Two-electron density-matrix bounds for the formamidinium ion (H₂NCHNH₂⁺), (12e, 11o)

The model geometry is planar C2v, with these bond lengths in Å: each C–N 1.31; N1–H1, N2–H4 1.01; N1–H2, N2–H5 1.01; C–H3 1.09. Angles: N2–C–N1 126°, H1–N1–C 120°, H2–N1–C 123°. Dihedral: N2–C–N1–H1 180°. H is the Coulomb Hamiltonian of 12 electrons in the 11 natural orbitals of a ¹A₁ CASSCF/def2-SVP solution, with 6 inner orbitals (4 a₁, 2 b₂) kept full. This finite model is defined by its integrals in double precision, and its lower bounds say nothing about the continuum.

Orbitals (C2v labels; main atomic weights):
1 (a₁): σ(C–N); N 2p 36%, N 2s 21%, C 2p 18%
2 (b₂): σ(C–N, N–H); N 2p 31%, N 2s 26%, C 2p 22%
3 (b₁): π(C–N); N 2p 61%, C 2p 39%
4 (a₁): σ(N1–H1, N2–H4); N 2p 55%, H1/H4 1s 29%
5 (b₂): σ(C–N, N–H); N 2p 60%, C 2p 22%
6 (a₂): nonbonding π; N 2p 99%
7 (b₁): π*(C–N); C 2p 57%, N 2p 37%
8 (a₁): σ*(C–N); C 2s 38%, N 2p 24%, N 2s 17%
9 (b₂): σ*(N1–H1, N2–H4); H1/H4 1s 55%, N 2p 20%
10 (a₁): σ*(N1–H1, N2–H4); H1/H4 1s 57%, N 2p 23%
11 (b₂): σ*(C–N); C 2p 49%, N 2p 31%

The determinant Φ with occupations |22222200000⟩ lies at −149.3586 hartree. E is H's lowest singlet eigenvalue, in millihartree (mEh) from there, and −E will be called the correlation energy. How closely does each positivity condition bound E, and what does it forbid?

Energy bounds are rounded outwards (lower ones down, upper ones up). The gaps and percentages that follow come from the printed numbers, and are rounded down where marked ≥.

⟨H⟩ is linear in the one- and two-electron density matrices (the moments), so its minimum under conditions that every state obeys is a lower bound, here certified in interval arithmetic. The minimizing moments are called the optimum. With annihilators a, occupations n = a†a and their total N, ⟨B†B⟩ ≥ 0 for any linear combination B of monomials aa (D), a†a† (Q) or a†a (G). For aaa (T1) or a†aa (T2), the three-electron terms cancel in ⟨B†B + BB†⟩ ≥ 0. The moments are spin-invariant, and obey the sum rules ⟨X(N − 12)⟩ = ⟨XS_z⟩ = 0 for X = 1 or a†a. So the 12 electrons form 21 singlet and 45 triplet pairs, and the 10 holes 15 and 30. The 1,069 distinct moments fill blocks of these sizes.
operators | A₁ | A₂ | B₁ | B₂
D, Q, spin 0 | 24 | 12 | 12 | 18
D, Q, spin 1 | 13 | 12 | 12 | 18
G, spin 0 | 37 | 24 | 24 | 36
G, spin 1 | 37 | 24 | 24 | 36
T1, spin 1/2 | 120 | 100 | 100 | 120
T1, spin 3/2 | 40 | 45 | 40 | 40
T2, spin 1/2 | 364 | 301 | 302 | 364
T2, spin 3/2 | 160 | 145 | 140 | 160

H couples Φ by V = 119 mEh to a function with occupations |22222020000⟩ that lies Δ = 972 above it, so those two alone reach about Δ/2 − √(V² + Δ²/4) = −14. Full CI (15,472 ¹A₁ functions) gives a state Ψ with the leading weights |22222200000⟩ 0.941, |22222020000⟩ 0.0083, |22022220000⟩ 0.0040, |22221111000⟩ 0.0037, |21212200110⟩ 0.0030, |12122211000⟩ 0.0029 and occupations 1.985, 1.984, 1.981, 1.981, 1.977, 1.970, 0.047, 0.022, 0.019, 0.018, 0.016. Ψ proves E ≤ −133.734 and is numerically exact, so a lower bound's gap to that is its own slack. Among cheaper upper bounds, CISD (142 functions) gives −126.0, CISDT (898 functions) gives −127.9 and CISDTQ (3,472 functions) gives −133.52.

In the ladder, Pauli caps each spin orbital at one electron. An eigenvalue is the least value of a condition's mean square over B with coefficients of norm 1, and the last column has those below −10⁻⁵ of the next two conditions, at each optimum.
conditions | E ≥ | gap | gap over −E | seconds | eigenvalues
D | −15711 | 15577.266 | 11648% | 0.4 | Q −4.9, G −30
D+Pauli | −12251 | 12117.266 | 9061% | 0.4 | Q −1.0, G −10
DQ | −2579 | 2445.266 | 1828% | 0.5 | G −4.0, T1 −0.50
DG | −161.0 | 27.266 | 20% | 0.7 | Q −0.033, T1 −0.031
DQG | −149.94 | 16.206 | 12% | 0.8 | T1 −0.0061, T2 −0.010
DQG+T1 | −139.37 | 5.636 | 4.2% | 2.0 | T2 −0.0035
DQG+T2 | −134.208 | 0.474 | 0.35% | 17 | –
DQG+T1+T2 | −134.208 | 0.474 | 0.35% | 19 | –

D alone lets orbital 2 [σ(C–N, N–H)] hold 5.20 electrons, and Pauli closes 22% of the D gap.

The D+Pauli optimum violates Q, for example on orbitals 2 [σ(C–N, N–H)] and 6 [nonbonding π]. For B = a†₂↑a†₆↓, B†B = (1−n₂↑)(1−n₆↓) = 1 − n₂↑ − n₆↓ + n₂↑n₆↓ has the mean 0.001 in Ψ, but −0.900 in that optimum. In all, Q closes 80% of the D+Pauli gap. Imposing this inequality alone gains next to nothing. All of Q on these 2 orbitals gives E ≥ −12229, or 0.2% of the gain from Q.

The DQ optimum violates G, for example on orbitals 6 [nonbonding π] and 7 [π*(C–N)]. For B = a†₇↑a₆↑, B†B = n₆↑(1−n₇↑) = n₆↑ − n₆↑n₇↑ has the mean 0.975 in Ψ, but −0.951 in that optimum. In all, G closes 99.3% of the DQ gap. Imposing this inequality alone gives E ≥ −2548, or 1.3% of the gain from G. All of G on these 2 orbitals gives E ≥ −2544, or 1.4% of that gain.

The DG optimum violates Q, for example on orbitals 3 [π(C–N)], 6 [nonbonding π] and 7 [π*(C–N)]. Take B₁ = a†₇↑a†₇↓, B₂ = a†₆↑a†₆↓ and B₃ = a†₃↑a†₃↓.
rounded mean of | Ψ | DG
B₁†B₁ = (1−n₇↑)(1−n₇↓) = 1 − n₇↑ − n₇↓ + n₇↑n₇↓ | 0.966 | 0.965
B₂†B₂ = (1−n₆↑)(1−n₆↓) = 1 − n₆↑ − n₆↓ + n₆↑n₆↓ | 0.009 | 0.019
B₃†B₃ = (1−n₃↑)(1−n₃↓) = 1 − n₃↑ − n₃↓ + n₃↑n₃↓ | 0.004 | 0.014
B₁†B₂ = a₇↓a₇↑a†₆↑a†₆↓ = a†₆↑a†₆↓a₇↓a₇↑ | −0.091 | −0.119
B₁†B₃ = a₇↓a₇↑a†₃↑a†₃↓ = a†₃↑a†₃↓a₇↓a₇↑ | −0.063 | −0.092
B₂†B₃ = a₆↓a₆↑a†₃↑a†₃↓ = a†₃↑a†₃↓a₆↓a₆↑ | 0.006 | −0.012
For B = B₁ + 3B₂ + 3B₃, the last column gives ⟨B†B⟩ = 0.965 + 9×0.019 + 9×0.014 − 6×0.119 − 6×0.092 − 18×0.012 = −0.220, against 0.267 in Ψ. In all, Q closes 41% of the DG gap. Imposing this 3×3 block alone gives E ≥ −160.1, or 8.1% of the gain from Q. All of Q on these 3 orbitals gives E ≥ −160.0, or 9.0% of that gain.

The DQG optimum violates T1, for example on orbitals 3 [π(C–N)], 6 [nonbonding π] and 7 [π*(C–N)]. Take B₁ = a₆↓a₆↑a₃↑ and B₂ = a₇↓a₇↑a₃↑ (braces are anticommutators).
rounded mean of | Ψ | DQG
{B₁†, B₁} = n₃↑n₆↑n₆↓ + (1−n₃↑)(1−n₆↑)(1−n₆↓) = 1 − n₃↑ − n₆↑ − n₆↓ + n₃↑n₆↑ + n₃↑n₆↓ + n₆↑n₆↓ | 0.970 | 0.968
{B₂†, B₂} = n₃↑n₇↑n₇↓ + (1−n₃↑)(1−n₇↑)(1−n₇↓) | 0.010 | 0.008
{B₁†, B₂} = [n₃↑ + (1−n₃↑)]a†₆↑a†₆↓a₇↓a₇↑ = a†₆↑a†₆↓a₇↓a₇↑ | −0.091 | −0.108
In the last column the cross term's size exceeds the Cauchy–Schwarz limit √(0.968×0.008) = 0.088. For B = B₁ + 7B₂, ⟨B†B + BB†⟩ = 0.968 + 49×0.008 − 14×0.108 = −0.152, against 0.186 in Ψ. In all, T1 closes 65% of the DQG gap. Imposing this 2×2 block alone gives E ≥ −149.77, or 1.6% of the gain from T1. All of T1 on these 3 orbitals gives E ≥ −149.68, or 2.5% of that gain.

The DQG optimum violates T2, for example on orbitals 3 [π(C–N)], 6 [nonbonding π] and 7 [π*(C–N)]. Take B₁ = a†₇↓a₆↑a₃↑, B₂ = a†₆↓a₇↑a₃↑ and B₃ = a†₃↓a₇↑a₆↑.
rounded mean of | Ψ | DQG
{B₁†, B₁} = n₃↑n₆↑(1−n₇↓) + (1−n₃↑)(1−n₆↑)n₇↓ = n₇↓ + n₃↑n₆↑ − n₃↑n₇↓ − n₆↑n₇↓ | 0.9662 | 0.9637
{B₂†, B₂} = n₃↑(1−n₆↓)n₇↑ + (1−n₃↑)n₆↓(1−n₇↑) | 0.0099 | 0.0117
{B₃†, B₃} = (1−n₃↓)n₆↑n₇↑ + n₃↓(1−n₆↑)(1−n₇↑) | 0.0053 | 0.0077
{B₁†, B₂} = −[n₃↑ + (1−n₃↑)]a†₆↑a†₆↓a₇↓a₇↑ = −a†₆↑a†₆↓a₇↓a₇↑ | 0.0911 | 0.1079
{B₁†, B₃} = [n₆↑ + (1−n₆↑)]a†₃↑a†₃↓a₇↓a₇↑ = a†₃↑a†₃↓a₇↓a₇↑ | −0.0631 | −0.0787
{B₂†, B₃} = −[n₇↑ + (1−n₇↑)]a†₃↑a†₃↓a₆↓a₆↑ = −a†₃↑a†₃↓a₆↓a₆↑ | −0.0061 | −0.0059
For B = B₁ − 5B₂ + 4B₃, the last column gives ⟨B†B + BB†⟩ = 0.9637 + 25×0.0117 + 16×0.0077 − 10×0.1079 − 8×0.0787 + 40×0.0059 = −0.0932, against 0.1267 in Ψ. In all, T2 closes 97% of the DQG gap. Imposing this 3×3 block alone gives E ≥ −149.78, or 1.0% of the gain from T2. All of T2 on these 3 orbitals gives E ≥ −149.76, or 1.1% of that gain.

T2 closes 92% of the DQG+T1 gap. Its eigenvalue −0.0035 at that optimum belongs to B = 0.37 a†₃↑a₇↑a₆↑ + 0.34 a†₆↑a₇↑a₃↑ + 0.30 a†₆↓a₇↑a₃↓ + 0.25 a†₃↓a₇↑a₆↓ + 0.15 a†₅↑a₈↑a₃↑ + …

The optima's moments, here and above, are uncertified. In this selection, n with no arrow counts both spins, and S is an orbital's spin.
rounded mean of | Ψ | DQG+T1+T2 | DQG+T1 | DQG | DQ
n₁ | 1.985 | 1.985 | 1.984 | 1.982 | 1.003
n₂ | 1.984 | 1.984 | 1.983 | 1.982 | 1.000
n₃ | 1.981 | 1.981 | 1.979 | 1.973 | 1.636
n₄ | 1.981 | 1.981 | 1.980 | 1.979 | 1.000
n₅ | 1.977 | 1.977 | 1.975 | 1.976 | 1.000
n₆ | 1.970 | 1.970 | 1.967 | 1.960 | 1.000
n₇ | 0.047 | 0.048 | 0.051 | 0.061 | 1.361
n₈ | 0.022 | 0.022 | 0.024 | 0.024 | 1.000
n₉ | 0.019 | 0.019 | 0.021 | 0.023 | 1.000
n₁₀ | 0.018 | 0.018 | 0.019 | 0.021 | 1.000
n₁₁ | 0.016 | 0.016 | 0.016 | 0.019 | 1.000
a†₇↑a†₇↓a₆↓a₆↑ | −0.091 | −0.091 | −0.094 | −0.108 | −0.283
a†₇↑a†₇↓a₃↓a₃↑ | −0.063 | −0.063 | −0.066 | −0.079 | 0.096
a†₈↑a†₈↓a₁↓a₁↑ | −0.037 | −0.038 | −0.043 | −0.056 | 0.065
S₆·S₇ | −0.007 | −0.007 | −0.007 | −0.008 | 0.953
S₃·S₇ | −0.005 | −0.005 | −0.005 | −0.004 | −0.128

So −134.208 ≤ E ≤ −133.734. CISD provably holds at least 126.0/149.94 ≥ 84.0% of the correlation energy by DQG, and 126.0/134.208 ≥ 93.8% by DQG+T1+T2.